Anisotropic Rabi model with a Kerr term: lowest level of a sector

A doublet (σz = ±1, σ₊ = σ₋† = |↑⟩⟨↓|) couples to an untruncated oscillator a. In units of a's quantum,
H = a†a + 1.5σz + 0.02a†²a² + (aσ₊ + a†σ₋) + 0.8(a†σ₊ + aσ₋).
Enclose the lowest energy E among the states that H connects to |0,↓⟩ (no quanta).

Bounds are rounded outwards (lower ones down, upper ones up). Gaps, misses and percentage errors come from the printed numbers.

aσ₊ annihilates |0,↓⟩, and a†σ₊ and a†σ₋ alternately generate |0,↓⟩, |1,↑⟩, |2,↓⟩, |3,↑⟩, |4,↓⟩, …. In this chain d(n) = ⟨n|H|n⟩ and β(n) = ⟨n−1|H|n⟩², counting sites from 0.
|2j,↓⟩: d(2j) = 2j − 1.5 + 0.02(2j)(2j−1) = 0.08j² + 1.96j − 1.5, β(2j) = 2j.
|2j+1,↑⟩: d(2j+1) = (2j+1) + 1.5 + 0.02(2j+1)(2j) = 0.08j² + 2.04j + 2.5, β(2j+1) = 0.64(2j+1).
Thus d = −1.5, 2.5, 0.54, 4.62, 2.74, 6.9, 5.1, 9.34, … and β = 0, 0.64, 2, 1.92, 4, 3.2, 6, 4.48, ….

For any weight q > 0, a link can lower the energy by at most qψ(n)² + (β/q)ψ(n−1)², by a completed square. So H ≥ diag R, with R(n) = d(n) − q(n) − β(n+1)/q(n+1) and q(0) = 0. The weights q(2j) = 2j and q(2j+1) = 1.25(2j+1) give
R(2j) = 0.08j² + 1.96j − 1.5 − 2j − 0.512 = 0.08j² − 0.04j − 2.012,
R(2j+1) = 0.08j² + 2.04j + 2.5 − 1.25(2j+1) − 1 = 0.08j² − 0.46j + 0.25.
So R = −2.012, 0.25, −1.972, −0.13, −1.772, … and E ≥ R(0) = −2.012.

Now keep sites 0 to 5 exact. For the tail, q(2j) = 0.8(2j) and q(2j+1) = 0.8(2j+1) give
R(2j) = 0.08j² + 1.96j − 1.5 − 0.8(2j) − 0.8 = 0.08j² + 0.36j − 2.3,
R(2j+1) = 0.08j² + 2.04j + 2.5 − 0.8(2j+1) − 1.25 = 0.08j² + 0.44j + 0.45.
Beyond site 5, R(n) ≥ R(6) = −0.5 ≥ x = −1.7039, so there the pivots of H − x, eliminated inwards by p(n) = d(n) − x − β(n+1)/p(n+1), are at least q(n). From q(6) = 4.8, rounding down:
p(5): 8.6039 − 6/4.8 → 7.3539
p(4): 4.4439 − 3.2/7.3539 → 4.0087
p(3): 6.3239 − 4/4.0087 → 5.326
p(2): 2.2439 − 1.92/5.326 → 1.8834
p(1): 4.2039 − 2/1.8834 → 3.1419
p(0): 0.2039 − 0.64/3.1419 → 0.0002
All are positive, so E ≥ −1.7039. The state ψ = (200, −51, 38, −10, 5, −1) has Σψ² = 44171 and Σdψ² = −60000 + 6502.5 + 779.76 + 462 + 68.5 + 6.9 = −52180.34, and the links subtract 2(10200√0.64 + 1938√2 + 380√1.92 + 50√4 + 5√3.2) ≥ 23072.4, so ⟨H⟩ ≤ (−52180.34 − 23072.4)/44171 ≤ −1.7036.

The coupling lowers the level by S = d(0) − E ≈ 0.204. Each row is a separate certificate, whose pivots keep more digits than the worked ones.
last site kept | lower (pivots) | upper (chain cut there) | gap/S | time
1 | −1.86 (tail) | −1.65 | 1.0 | 4 ms
2 | −1.724 | −1.694 | 0.15 | 4 ms
3 | −1.7044 | −1.7018 | 0.013 | 4 ms
5 | −1.703712 | −1.703677 | 1.7e-4 | 4 ms
6 | −1.7037039 | −1.7037003 | 1.8e-5 | 4 ms
8 | −1.703702156 | −1.703702139 | 8.3e-8 | 4 ms
(tail): set by the least R further out.

The bound −2.012 misses by 151% of S, of which 45% is ⟨R⟩ − R(0) and 55% the dropped squares. Uncertified, ⟨a†a⟩ ≈ 0.134 and ⟨σz⟩ ≈ −0.878.

Second-order perturbation theory about site 0 gives −1.5 − 0.64/4 ≈ −1.6600, which is too high by 21% of S. Fourth order adds (0.64/4²)(0.64/4 − 2/2.04) ≈ −0.0328, and the sum, −1.6928, is too high by 5.3% of S. Without the odd links (rotating-wave approximation) the lowest level is the unpaired |0,↓⟩, at −1.5, which is too high by 100% of S.

With the couplings scaled by λ, new round weights, and the miss and S taken from each row's upper bound:
λ | bound from the least R | E | its miss/S
0.25 | −1.5320 | [−1.5102, −1.5101] | 217%
0.5 | −1.6280 | [−1.5422, −1.5421] | 204%
1.5 | −2.652 | [−2.181, −2.180] | 69%
2 | −3.548 | [−3.273, −3.272] | 16%
3 | −6.900 | [−6.675, −6.674] | 4.4%